Which solvable potential comes closest to a string-breaking potential for charmonium?

In the continuum in three dimensions, H = −0.625∇² + V(r), in GeV and GeV⁻¹, for two quarks of mass 1.6, with V(r) = −0.5/r + 4(1 − e^(−0.05r)). With n radial nodes, bound the levels (n = 0, ℓ = 0), (n = 1, ℓ = 0), (n = 0, ℓ = 2) and (n = 2, ℓ = 0) by pointwise comparison with solvable potentials. Errors, in brackets, are relative to the binding energy below V(∞) = 4.

Bounds are rounded outwards (lower ones down, upper ones up). Errors and the gap come from the printed numbers.

Let U be V plus the centrifugal term. If U − W ≥ c everywhere, min–max puts each level above c plus W's level, and U − W ≤ c puts it below. Each c is proved in interval arithmetic, for rounded parameters. Only some of the forms tried are listed. On each side the last is the best, leaving aside any that barely improves on a simpler one. Errors are measured from the middle of the node count's interval.

For n = 0, ℓ = 0, U = −0.5/r + 4(1 − e^(−0.05r)), and a validated node count gives 0.3350 < E < 0.3351.
- The Coulomb form, W = 0.625[s(s − 1)/r² − b/r], has the level 0.625[−b²/(2n + 2s)²]. With s = 1 and b = 1.4: W = −0.875/r and U − W ≥ 0.538, tightest at r ≈ 1.4. Adding 0.625[−(1.4/2)²] ≈ −0.306 gives E ≥ 0.23 (2.9%).
- The Pöschl–Teller form, W = 0.625[α²s(s − 1)/sinh²(αr) − α²b(b + 1) sech²(αr)], has the level 0.625[−α²(b − s − 2n)²] if b > s + 2n. With α = 0.59, s = 0.77 and b = 1.73: W = −0.03853031875/sinh²(0.59r) − 1.02752593125 sech²(0.59r) and U − W ≥ 0.4681, tightest at r ≈ 0.46 and 2.2. Adding 0.625[−(0.59·0.96)²] ≈ −0.2005 gives E ≥ 0.267 (1.9%).
- From below, the search found no gain from moving s away from 1 in the Coulomb form.
- Kratzer, with s = 6.01 and b = 27.5: W = 18.8188125/r² − 17.1875/r and U − W ≤ 4.14, tightest at r ≈ 2.4 and 94. Adding 0.625[−(27.5/12.02)²] ≈ −3.271 gives E ≤ 0.87 (15%).
- The oscillator form, W = 0.625[s(s − 1)/r² + b²r²], has the level 0.625[b(4n + 2s + 1)]. With s = 1 and b = 0.328: W = 0.06724r² and U − W ≤ −0.135, tightest at r ≈ 2.1. Adding 0.625[0.328·3] ≈ 0.615 gives E ≤ 0.48 (4.0%).
- The trigonometric Rosen–Morse form, W = 0.625[s(s − 1)α²/sin²(αr) − bα cot(αr)], has the level 0.625[−b²/(2n + 2s)² + α²(n + s)²] inside a wall at π/α. With α = 0.57, s = 1.11 and b = 1.24: W = 0.02479393125/sin²(0.57r) − 0.44175 cot(0.57r) and U − W ≤ 0.3097, tightest at r ≈ 0.67 and 2.6. Adding 0.625[0.6327² − (1.24/2.22)²] ≈ 0.0552 gives E ≤ 0.365 (0.82%).
- From above, the search found no gain from moving s away from 1 in the oscillator form.
The gap is 2.7%. This is how far the two best curves lie from U:
r | 0.42 | 0.93 | 1.7 | 2.8 | 4.1
probability inside r | 2% | 15% | 48% | 85% | 98%
Pöschl–Teller, below | 0.006 | 0.063 | 0.021 | 0.022 | 0.185
trigonometric Rosen–Morse, above | 0.048 | 0.009 | 0.011 | 0.002 | 0.163

For n = 1, ℓ = 0, U = −0.5/r + 4(1 − e^(−0.05r)), and a validated node count gives 0.9057 < E < 0.9058.
- Coulomb, with s = 1 and b = 2.91: W = −1.81875/r and U − W ≥ 0.993, tightest at r ≈ 2.7. Adding 0.625[−(2.91/4)²] ≈ −0.331 gives E ≥ 0.66 (7.9%).
- Pöschl–Teller, with α = 0.3, s = 0.72 and b = 4.66: W = −0.01134/sinh²(0.3r) − 1.4836275 sech²(0.3r) and U − W ≥ 1.0484, tightest at r ≈ 0.49 and 4.5. Adding 0.625[−(0.3·1.94)²] ≈ −0.2117 gives E ≥ 0.836 (2.3%).
- Oscillator, with s = 1 and b = 0.185: W = 0.021390625r² and U − W ≤ 0.263, tightest at r ≈ 4.4. Adding 0.625[0.185·7] ≈ 0.809 gives E ≤ 1.08 (5.6%).
- Pöschl–Teller, with α = 0.084, s = 1 and b = 28.9: W = −3.8107251 sech²(0.084r) and U − W ≤ 4.012, tightest at r ≈ 4.2 and ∞. Adding 0.625[−(0.084·25.9)²] ≈ −2.958 gives E ≤ 1.06 (5.0%).
- Trigonometric Rosen–Morse, with α = 0.36, s = 1.3 and b = 1.98: W = 0.03159/sin²(0.36r) − 0.4455 cot(0.36r) and U − W ≤ 0.6476, tightest at r ≈ 0.74 and 5.0. Adding 0.625[0.828² − (1.98/4.6)²] ≈ 0.3127 gives E ≤ 0.961 (1.8%).

For n = 0, ℓ = 2, U = −0.5/r + 4(1 − e^(−0.05r)) + 3.75/r², and a validated node count gives 1.02264 < E < 1.02265.
- Coulomb, with s = 3 and b = 4.72: W = 3.75/r² − 2.95/r and U − W ≥ 1.3367, tightest at r ≈ 3.9. Adding 0.625[−(4.72/6)²] ≈ −0.3868 gives E ≥ 0.949 (2.5%).
- Pöschl–Teller, with α = 0.16, s = 2.68 and b = 8.7: W = 0.0720384/sinh²(0.16r) − 1.35024 sech²(0.16r) and U − W ≥ 1.59805, tightest at r ≈ 2.6 and 5.1. Adding 0.625[−(0.16·6.02)²] ≈ −0.57985 gives E ≥ 1.0182 (0.15%).
- Oscillator, with s = 3 and b = 0.186: W = 3.75/r² + 0.0216225r² and U − W ≤ 0.2579, tightest at r ≈ 4.3. Adding 0.625[0.186·7] ≈ 0.8138 gives E ≤ 1.072 (1.7%).
- Pöschl–Teller, with α = 0.083, s = 3 and b = 29.2: W = 0.02583375/sinh²(0.083r) − 3.79687235 sech²(0.083r) and U − W ≤ 4.0176, tightest at r ≈ 4.3. Adding 0.625[−(0.083·26.2)²] ≈ −2.95555 gives E ≤ 1.063 (1.4%).
- Trigonometric Rosen–Morse, with α = 0.23, s = 3.66 and b = 4.87: W = 0.321883275/sin²(0.23r) − 0.7000625 cot(0.23r) and U − W ≤ 0.8622, tightest at r ≈ 2.6 and 5.3. Adding 0.625[0.8418² − (4.87/7.32)²] ≈ 0.16625 gives E ≤ 1.0285 (0.20%).

For n = 2, ℓ = 0, U = −0.5/r + 4(1 − e^(−0.05r)), and a validated node count gives 1.2938 < E < 1.2939.
- Coulomb, with s = 1 and b = 4.66: W = −2.9125/r and U − W ≥ 1.327, tightest at r ≈ 3.8. Adding 0.625[−(4.66/6)²] ≈ −0.37701 gives E ≥ 0.94 (13%).
- Pöschl–Teller, with α = 0.21, s = 0.68 and b = 7.68: W = −0.0059976/sinh²(0.21r) − 1.8373824 sech²(0.21r) and U − W ≥ 1.4571, tightest at r ≈ 0.51 and 6.5. Adding 0.625[−(0.21·3)²] ≈ −0.2481 gives E ≥ 1.209 (3.1%).
- Oscillator, with s = 1 and b = 0.144: W = 0.01296r² and U − W ≤ 0.488, tightest at r ≈ 6.2. Adding 0.625[0.144·11] ≈ 0.990 gives E ≤ 1.48 (6.9%).
- Pöschl–Teller, with α = 0.069, s = 1 and b = 34.3: W = −3.60285699375 sech²(0.069r) and U − W ≤ 4.004, tightest at r ≈ 5.9 and ∞. Adding 0.625[−(0.069·29.3)²] ≈ −2.555 gives E ≤ 1.45 (5.8%).
- Trigonometric Rosen–Morse, with α = 0.26, s = 1.58 and b = 3: W = 0.0387179/sin²(0.26r) − 0.4875 cot(0.26r) and U − W ≤ 0.9461, tightest at r ≈ 0.91 and 7.3. Adding 0.625[0.9308² − (3/7.16)²] ≈ 0.4318 gives E ≤ 1.378 (3.1%).

By these comparisons, the step from (n = 1, ℓ = 0) up to (n = 0, ℓ = 2) is between 0.05 and 0.20, which proves their order.